Lowest level of a quantum-well structure with 250 meV barriers

In this cross-section the outer rectangles reach to infinity. The inner columns are 5, 6 and 3 nm wide, and the inner rows, from the top, 8, 6 and 5 nm high.

  1    2    3    4    5
  6   [7]  [8]  [9] [10]
 11   12  [13] [14]  15
 16   17  [18] [19] [20]
 21   22   23  [24]  25

Brackets mark the well material, with V = 0 and effective mass m = 0.067. Elsewhere V = 250 meV and m = 0.092. Bound the lowest level E of −∇·c∇ + V in the plane, where c = (38.1/m) meV·nm², and its binding energy below the continuum of the quantum wells. Where is the coarse lower bound's slack?

Bounds, including those on the binding energy, are rounded outwards (lower ones down, upper ones up). Gaps and binding energies come from the printed bounds.

In meV and nm, c = 568.7 in the well and 414.1 outside. Motion along any one column or row costs at least that line's one-dimensional lowest level ε.

line | well widths | ε ≥
column 1, 6, 11, 16, 21 | no well | 250
column 2, 7, 12, 17, 22 | 8 nm | 41.9
column 3, 8, 13, 18, 23 | 19 nm | 11
column 4, 9, 14, 19, 24 | unbounded | 0
column 5, 10, 15, 20, 25 | 8 nm and 5 nm | 41.9
row 1, 2, 3, 4, 5 | no well | 250
row 6, 7, 8, 9, 10 | unbounded | 0
row 11, 12, 13, 14, 15 | 9 nm | 35.5
row 16, 17, 18, 19, 20 | unbounded | 0
row 21, 22, 23, 24, 25 | 3 nm | 125.4

The outermost lines put the continuum's edge between 41.9436 and 41.9437. With ε as the potential along the other axis, and the smaller c throughout, the adiabatic bound is E ≥ 22.8 by columns and 21.7 by rows. Hard walls around a 9×19 nm rectangle give E ≤ 568.7×442π²/29241 ≤ 84.9, too high to show binding.

Hersch's method gives each shared border its own number p, and adds p∫ψ² over that border to the energy on one side and −p∫ψ² on the other, which changes nothing in total. Each rectangle then separates into intervals with these Robin coefficients at their ends (c∂ψ/∂n + pψ = 0), and E is at least the lowest rectangle's level. The table gives each interval's two coefficients and its ground state, with rounded constants and coordinates measured within the rectangle, and adds up the exact levels, each rounded down.

rectangle | x ends: ground state | y ends: ground state | level ≥
1 | (open, −212): exp(0.512x) | (−212, open): exp(−0.512y) | 250 − 108.6 − 108.6 = 32.8
2 | (212, −34): sin(0.159x + 0.30) | (−306, open): exp(−0.739y) | 250 + 10.4 − 226.2 = 34.2
3 | (34, 2): cos(0.112x − 0.63) | (−302, open): exp(−0.729y) | 250 + 5.2 − 220.3 = 34.9
4 | (−2, 26): cos(0.134x + 0.036) | (−304, open): exp(−0.734y) | 250 + 7.4 − 223.2 = 34.2
5 | (−26, open): exp(−0.0628x) | (−298, open): exp(−0.720y) | 250 − 1.7 − 214.5 = 33.8
6 | (open, −320): exp(0.773x) | (248, 212): sin(0.277y + 0.43) | 250 − 247.3 + 31.6 = 34.3
7 | (320, −86): sinh(0.0408x + 0.073) | (148, 306): sin(0.245(8−y) + 0.43) | −1.0 + 34.1 = 33.1
8 | (86, 14): cos(0.155x − 0.77) | (26, 302): sin(0.185(8−y) + 0.33) | 13.6 + 19.4 = 33.0
9 | (−14, 54): cos(0.140x + 0.17) | (40, 304): sin(0.196(8−y) + 0.35) | 11.2 + 21.7 = 32.9
10 | (−54, open): exp(−0.0950x) | (208, 298): sin(0.259(8−y) + 0.46) | −5.2 + 38.0 = 32.8
11 | (open, −168): exp(0.406x) | (2, −248): cosh(0.600y + 0.0081) | 250 − 68.2 − 149.0 = 32.8
12 | (168, −258): cosh(0.624x + 0.78) | (−16, −148): cosh(0.368y − 0.11) | 250 − 161.0 − 56.2 = 32.8
13 | (258, 34): sin(0.227x + 0.46) | (70, −26): sin(0.0793y + 0.57) | 29.3 + 3.5 = 32.8
14 | (−34, 208): cos(0.247x + 0.24) | (50, −40): sinh(0.0561y + 0.75) | 34.5 − 1.8 = 32.7
15 | (−208, open): exp(−0.502x) | (−166, −208): cosh(0.518y − 1.0) | 250 − 104.5 − 111.2 = 34.3
16 | (open, −304): exp(0.734x) | (52, −2): cos(0.140y − 0.73) | 250 − 223.2 + 8.0 = 34.8
17 | (304, −318): cosh(0.768x + 1.9) | (270, 16): sin(0.266y + 0.39) | 250 − 244.2 + 29.2 = 35.0
18 | (318, 20): sin(0.224x + 0.38) | (274, −70): sin(0.0880y + 0.18) | 28.5 + 4.4 = 32.9
19 | (−20, 128): cos(0.215x + 0.16) | (170, −50): sin(0.108y + 0.35) | 26.3 + 6.6 = 32.9
20 | (−128, open): exp(−0.225x) | (250, 166): cos(0.330y − 0.93) | −28.9 + 61.9 = 33.0
21 | (open, −294): exp(0.710x) | (open, −52): exp(0.126y) | 250 − 208.8 − 6.6 = 34.6
22 | (294, −134): sinh(0.313x + 0.47) | (open, −270): exp(0.652y) | 250 − 40.6 − 176.1 = 33.3
23 | (134, −122): sinh(0.294x + 1.5) | (open, −274): exp(0.662y) | 250 − 35.8 − 181.3 = 32.9
24 | (122, 164): cos(0.384x − 0.51) | (open, −170): exp(0.299y) | 83.9 − 50.9 = 33.0
25 | (−164, open): exp(−0.396x) | (open, −250): exp(0.604y) | 250 − 65.0 − 151.0 = 34.0

Hence E ≥ 32.7, set by rectangle 14. Subdividing tightens this. Each row below uses the optimal p on its grid for the lower bound, and Rayleigh–Ritz with piecewise biquadratic functions for the upper one. Those end in exponential tails.

parts per inner side | per open side | numbers p | lower | upper | gap/binding | time
1 | 1 | 40 | 33.01 | 36.44 | 45% | 8 ms
2 | 2 | 180 | 33.84 | 34.55 | 9.2% | 20 ms
4 | 4 | 760 | 34.14 | 34.29 | 2.0% | 70 ms
8 | 8 | 3120 | 34.230 | 34.266 | 0.47% | 0.3 s
16 | 17 | 13284 | 34.2556 | 34.2645 | 0.12% | 1.8 s

It binds by 7.6791 to 7.6881 meV (the table divides by the first), where the adiabatic bound allows 19.2 and the certificate 9.3.

With undivided rectangles, the best p makes all 25 levels equal, and their Lagrange multipliers act as probabilities. On the best trial state the 25 inequalities have a total slack of 34.2645 − 33.01 ≈ 1.3. The shares, uncertified, are:

rectangle | multiplier | trial probability | slack
8 | 25.5% | 27.6% | 7.1%
13 | 18.4% | 18.4% | 4.6%
10 | 18.3% | 15.8% | 16.2%
9 | 12.8% | 13.8% | 8.4%
14 | 8.1% | 7.6% | 4.4%
7 | 5.6% | 5.4% | 5.5%
18 | 4.1% | 4.2% | 0.9%
19 | 2.3% | 2.3% | 1.6%
15 | 1.3% | 1.4% | 33.5%
20 | 1.1% | 1.0% | 3.3%
12 | 0.7% | 0.8% | 10.7%
24 | 0.3% | 0.2% | 0.7%
23 | 0.1% | 0.1% | 1.3%
17, 25 (each) | 0.1% | 0.1% | 0.6%
the other ten together | 1.2% | 1.2% | 0.6%